Order of two Bloch levels at Γ in a hexagonal lattice with space group P6

A particle in the infinite continuum has H = −∇² + V, with

V = 0.5 C₁ − 0.3 C₂ + 0.2 C₃ − 0.2 C₄
C₁ = sin z
C₂ = [cos x + cos y + cos(x − y)] cos z
C₃ = [cos x + cos y + cos(x − y)] sin z
C₄ = cos(3x − y) + cos(2x − 3y) + cos(x + 2y)

The coordinates are the phases bᵢ·r of the cell's reciprocal basis, so ∇² = ∂x² + ∂x∂y + ∂y² + 1.5∂z², with energies in units of ħ²b₁²/2m. Reciprocal vectors G = (h, j, l) have integer entries, and |G|² = h² + hj + j² + 1.5l².

At Bloch vector k = (0, 0, 0), sector A is even under (x, y, z) → (y, −x + y, z). Sector B is odd under (y, −x + y, z). Bound their lowest levels, E_A and E_B, and Δ = E_B − E_A.

Bounds are rounded outwards (lower ones down, upper ones up), and each term in a sum's upper bound is rounded up. Percentages, and bounds on Δ for this V, come from the printed numbers.

Term by term V ≥ −(0.5×1 + 0.3×3 + 0.2×3 + 0.2×3) = −2.6, and subdividing the cell proves V ≥ v = −2.03.

Sector A has symmetrized waves of kinetic energy 0, 1, 1.5, …, of which five are needed.

function | kinetic energy t | mean square
f₁ = 1 | 0 | 1
f₂ = sin z | 1.5 | 1/2
f₃ = [cos x + cos y + cos(x − y)] cos z | 2.5 | 3/4
f₄ = [cos x + cos y + cos(x − y)] sin z | 2.5 | 3/4
f₅ = cos(3x − y) + cos(2x − 3y) + cos(x + 2y) | 7 | 3/2

C₁f₁ = f₂
C₂f₁ = f₃
C₃f₁ = f₄
C₄f₁ = f₅
Vf₁ = 0.5 f₂ − 0.3 f₃ + 0.2 f₄ − 0.2 f₅

So f₁ has energy θ = 0, and squared couplings (after normalization) w₂ = 0.5²/2 = 0.125, w₃ = 0.3²×(3/4) = 0.0675, w₄ = 0.2²×(3/4) = 0.03 and w₅ = 0.2²×(3/2) = 0.06. W = V − v is nonnegative with mean 2.03 in f₁, so Cauchy–Schwarz gives W ≥ |Wf₁⟩⟨Wf₁|/⟨f₁, Wf₁⟩ (Aronszajn). This rank-one term lifts the lowest level of −∇² + v from −2.03 to at least E, for any E between that and the next level, −1.03, at which Σ w/(t + v − E) ≤ 2.03²/(E + 2.03) − 2.03. At E = −1.04 the left side is 0.125/0.51 + 0.0975/1.51 + 0.06/6.01 ≤ 0.246 + 0.065 + 0.010 = 0.321 and the right is at least 2.132, so E_A ≥ −1.04. V averages 0 in f₂, so f₁ + u f₂ has energy (0.5 u + 0.75 u²)/(1 + 0.5 u²), and u = −0.32 gives E_A ≤ −0.07.

Sector B starts at t = 1, 2.5, 2.5, …, of which eleven are needed.

function | t | mean square
g₁ = sin x − sin y − sin(x − y) | 1 | 3/2
g₂ = [sin x − sin y − sin(x − y)] sin z | 2.5 | 3/4
g₃ = [sin x − sin y − sin(x − y)] cos z | 2.5 | 3/4
g₄ = sin(2x − y) − sin(x − 2y) − sin(x + y) | 3 | 3/2
g₅ = sin 2x − sin 2y − sin(2x − 2y) | 4 | 3/2
g₆ = [sin 2x − sin 2y − sin(2x − 2y)] sin z | 5.5 | 3/4
g₇ = [sin 2x − sin 2y − sin(2x − 2y)] cos z | 5.5 | 3/4
g₈ = sin(3x − 2y) − sin(2x + y) − sin(x − 3y) | 7 | 3/2
g₉ = sin 3x − sin 3y − sin(3x − 3y) | 9 | 3/2
g₁₀ = sin(4x − 2y) − sin(2x − 4y) − sin(2x + 2y) | 12 | 3/2
g₁₁ = sin(4x − y) − sin(3x − 4y) − sin(x + 3y) | 13 | 3/2

C₁g₁ = g₂
C₂g₁ = −g₃ + (1/2) g₇
C₃g₁ = −g₂ + (1/2) g₆
C₄g₁ = −(1/2) g₄ + (1/2) g₅ + (1/2) g₈ − (1/2) g₉ − (1/2) g₁₀ + (1/2) g₁₁
Vg₁ = 0.3 g₂ + 0.3 g₃ + 0.1 g₄ − 0.1 g₅ + 0.1 g₆ − 0.15 g₇ − 0.1 g₈ + 0.1 g₉ + 0.1 g₁₀ − 0.1 g₁₁

Here θ = 1, and w₂ = 0.3²/2 = 0.045, w₃ = 0.3²/2 = 0.045, w₄ = 0.1² = 0.01, w₅ = 0.1² = 0.01, w₆ = 0.1²/2 = 0.005, w₇ = 0.15²/2 = 0.01125, w₈ = 0.1² = 0.01, w₉ = 0.1² = 0.01, w₁₀ = 0.1² = 0.01 and w₁₁ = 0.1² = 0.01. Now W has mean 2.03, and E = 0.36 lies between −1.03 and 0.47. The sum is 0.09/0.11 + 0.01/0.61 + 0.01/1.61 + 0.01625/3.11 + 0.01/4.61 + 0.01/6.61 + 0.01/9.61 + 0.01/10.61 ≤ 0.819 + 0.017 + 0.007 + 0.006 + 0.003 + 0.002 + 0.002 + 0.001 = 0.857, against 2.03²/1.39 − 2.03 ≥ 0.934, so E_B ≥ 0.36. V averages 0 in g₂, so g₁ + u g₂ has energy (1 + 0.3 u + 1.25 u²)/(1 + 0.5 u²), and u = −0.2 gives E_B ≤ 0.98.

So far 0.43 ≤ Δ ≤ 2.02, which already puts A lower. Now let P project on a sector's n functions of least kinetic energy, listed above or not. Ritz's upper bound ignores the rest. Schur's lower bound keeps the couplings to them, but lowers V to −2.03 among them. Aronszajn's lowers W = V + 2.03 ≥ 0 to WP(PWP)⁻¹PW, and also bounds the second level, which Temple's inequality needs.

sector | n | Ritz (upper) | Schur | Aronszajn | Temple | (upper − best lower)/splitting | time
A | 1 | 0.00 | −1.04 | −1.04 | no bound | 98% | 5 ms
A | 4 | −0.08 | −0.28 | −0.24 | −0.53 | 15% | 5 ms
A | 10 | −0.124 | −0.139 | −0.139 | −0.219 | 1.4% | 5 ms
A | 22 | −0.13506 | −0.13540 | −0.13539 | −0.13860 | 0.031% | 5 ms
A | 49 | −0.1353319 | −0.1353385 | −0.1353384 | −0.1354763 | 0.00061% | 10 ms
B | 1 | 1.00 | 0.32 | 0.36 | no bound | 60% | 4 ms
B | 3 | 0.943 | 0.844 | 0.847 | 0.227 | 9.1% | 3 ms
B | 7 | 0.935 | 0.920 | 0.920 | 0.893 | 1.4% | 4 ms
B | 17 | 0.9284 | 0.9244 | 0.9244 | 0.9081 | 0.38% | 4 ms
B | 39 | 0.925222 | 0.925210 | 0.925210 | 0.925106 | 0.0011% | 8 ms

Hence 1.0605419 ≤ Δ ≤ 1.0605604, and A is lower. Among all the levels at this k (uncertified), E_A is band 1 and E_B is band 7.

First-order perturbation theory gives Δ = 1. Second order gives 0 − 0.125/1.5 − 0.0975/2.5 − 0.06/7 ≈ −0.1309 for A, which is provably too high, by about 0.42% of |Δ|. For B it gives 1 − 0.09/1.5 − 0.01/2 − 0.01/3 − 0.01625/4.5 − 0.01/6 − 0.01/8 − 0.01/11 − 0.01/12 ≈ 0.9234, which is provably too low, by about 0.17% of |Δ|.

By Hellmann–Feynman, ⟨C⟩ is a level's slope in that term's amplitude. Every term has mean 0 in f₁ and g₁. The means in the converged states are uncertified, and the last column is proved.

term | mean in state A | in state B | Δ without the term
C₁ | −0.32 | −0.19 | [0.992, 0.993]
C₂ | 0.21 | 0.19 | [1.05, 1.06]
C₃ | −0.21 | 0.17 | [0.993, 0.994]
C₄ | 0.09 | 0.14 | [1.06, 1.07]